Vibrational levels v = 0 to 8 of ²⁶Mg³⁴S⁺

The ²Π state of ²⁶Mg³⁴S⁺, not rotating and with electron spin ignored, is modelled in cm⁻¹ on the whole line by

H = −2.244 d²/dx² + V, V = 22800y² + 500y³ − 1400y⁴ − 2100y⁵ + 2700y⁶, y = 1 − e⁻ˣ < 1.

Here x = 1.4(r − 2.257) for a bond length r in Å, and the reduced mass 14.722 u gives the kinetic coefficient K = 2.244. V was fitted to CCSD(T)/def2-TZVPP energies from 2.00 to 2.66 Å (rms error 1 cm⁻¹ about its unrounded minimum) and made to keep a single well outside that range; the rounded numbers define H.

Enclose the eigenvalues E₀ < … < E₈. Could a single Morse curve have these 9 levels? All claims are about this model, not about experiment.

Bounds, including derived ones and any figure marked "at least", are rounded outwards (lower ones down, upper ones up). Unless stated otherwise, widths and differences come from the printed numbers.

A lower bound on E₈ from a trial function needs one on E₉ first. The Morse curve M = 22350(y − 0.0004)² − 1 lies under V, since V − M ≈ 0.9964 + 17.88y + 450y² + 500y³ − 1400y⁴ − 2100y⁵ + 2700y⁶ is never negative for y ≤ 1 (Sturm's theorem). Its levels, 447.7199(v + ½) − 2.244(v + ½)² − 1, are lower bounds by the min–max principle: E₀ ≥ 222.2, E₁ ≥ 665.5, E₂ ≥ 1104.2, E₃ ≥ 1538.5, E₄ ≥ 1968.2, E₅ ≥ 2393.5, E₆ ≥ 2814.3, E₇ ≥ 3230.6, E₈ ≥ 3642.4 and E₉ ≥ 4049.8.

As trial functions take φ_v = exp(−(100.033 − v)x − 100.48e⁻ˣ) L_v^(200.066 − 2v)(200.96e⁻ˣ), with L a Laguerre polynomial. They are the eigenfunctions of a Morse curve close to 22656(y + 0.000527)², and their mean energies ε and variances σ² are rational. Kato's inequalities, ε − σ²/(β − ε) ≤ E_v ≤ ε + σ²/(ε − α) for E_(v−1) ≤ α < ε < β ≤ E_(v+1), pass each level's best bound so far to its neighbour. Going down, the first step is 3674.66916 − 6.0933/(4049.8 − 3674.66916) for E₈. Going up from E₀ ≤ 225.5505, the first step is 673.19501 + 3.797/447.64451 for E₁.

v | ε | σ² | lower | upper
0 | 225.55041 | 2.097 | 225.5457 | 225.5505
1 | 673.19501 | 3.797 | 673.1864 | 673.2035
2 | 1116.10281 | 4.068 | 1116.0935 | 1116.1120
3 | 1554.28469 | 4.014 | 1554.2754 | 1554.2939
4 | 1987.75130 | 4.001 | 1987.7419 | 1987.7606
5 | 2416.51304 | 4.050 | 2416.5034 | 2416.5225
6 | 2840.58004 | 4.168 | 2840.5700 | 2840.5899
7 | 3259.96219 | 4.6122 | 3259.9510 | 3259.9732
8 | 3674.66916 | 6.0933 | 3674.6529 | 3674.6839

Lehmann's method uses all functions at once: if (H − λ)(H − 4049.8) is negative on a j-dimensional space, at least j levels lie between λ and 4049.8, and as at most 9 lie below that, E_(9−j) > λ. Take exp(−(92.033 + k)x − 100.48e⁻ˣ) for k = 0, …, N − 1, which span φ₀ to φ₈ at N = 9. With Ritz values from above, the widths for some of the levels, in parts per million of the fundamental (447.6 cm⁻¹), are as follows. The first row is the table above, and the others are taken before rounding. Only the first row's time includes optimizing the exponents.

functions | E₀ | E₁ | E₄ | E₆ | E₇ | E₈ | time
one each | 11 | 38 | 42 | 44 | 50 | 69 | 0.98 s
N = 9 | <0.001 | <0.001 | 0.40 | 4.3 | 8.8 | 28 | 8 ms
N = 13 | <0.001 | <0.001 | <0.001 | 0.015 | 0.45 | 18 | 10 ms
N = 17 | <0.001 | <0.001 | <0.001 | <0.001 | <0.001 | <0.001 | 20 ms

For v = 2, 3 and 4, ε is provably below E_v (by up to 0.00011), so the mean alone would have been a false upper bound. The best of these enclosures for ²⁶Mg³⁴S⁺, rounded outwards, are:

v | E_v | E_v − 2E_(v−1) + E_(v−2)
0 | [225.54668, 225.54669] | –
1 | [673.19412, 673.19413] | –
2 | [1116.10283, 1116.10284] | [−4.73875, −4.73871]
3 | [1554.28480, 1554.28481] | [−4.72676, −4.72672]
4 | [1987.75131, 1987.75132] | [−4.71548, −4.71544]
5 | [2416.51298, 2416.51299] | [−4.70486, −4.70482]
6 | [2840.57984, 2840.57985] | [−4.69483, −4.69479]
7 | [3259.96139, 3259.96140] | [−4.68533, −4.68529]
8 | [3674.66662, 3674.66663] | [−4.67634, −4.67630]

A Morse spectrum has equal second differences, so these levels are not one. Extrapolating it from the lowest three gives 28E₂ − 48E₁ + 21E₀ for v = 8. That lies in [3674.04128, 3674.04225], and is too low by at least 0.62 cm⁻¹.

Gaps and ratios use the printed bounds unless stated. Intermediate decimals and uncertified values are each rounded from full precision.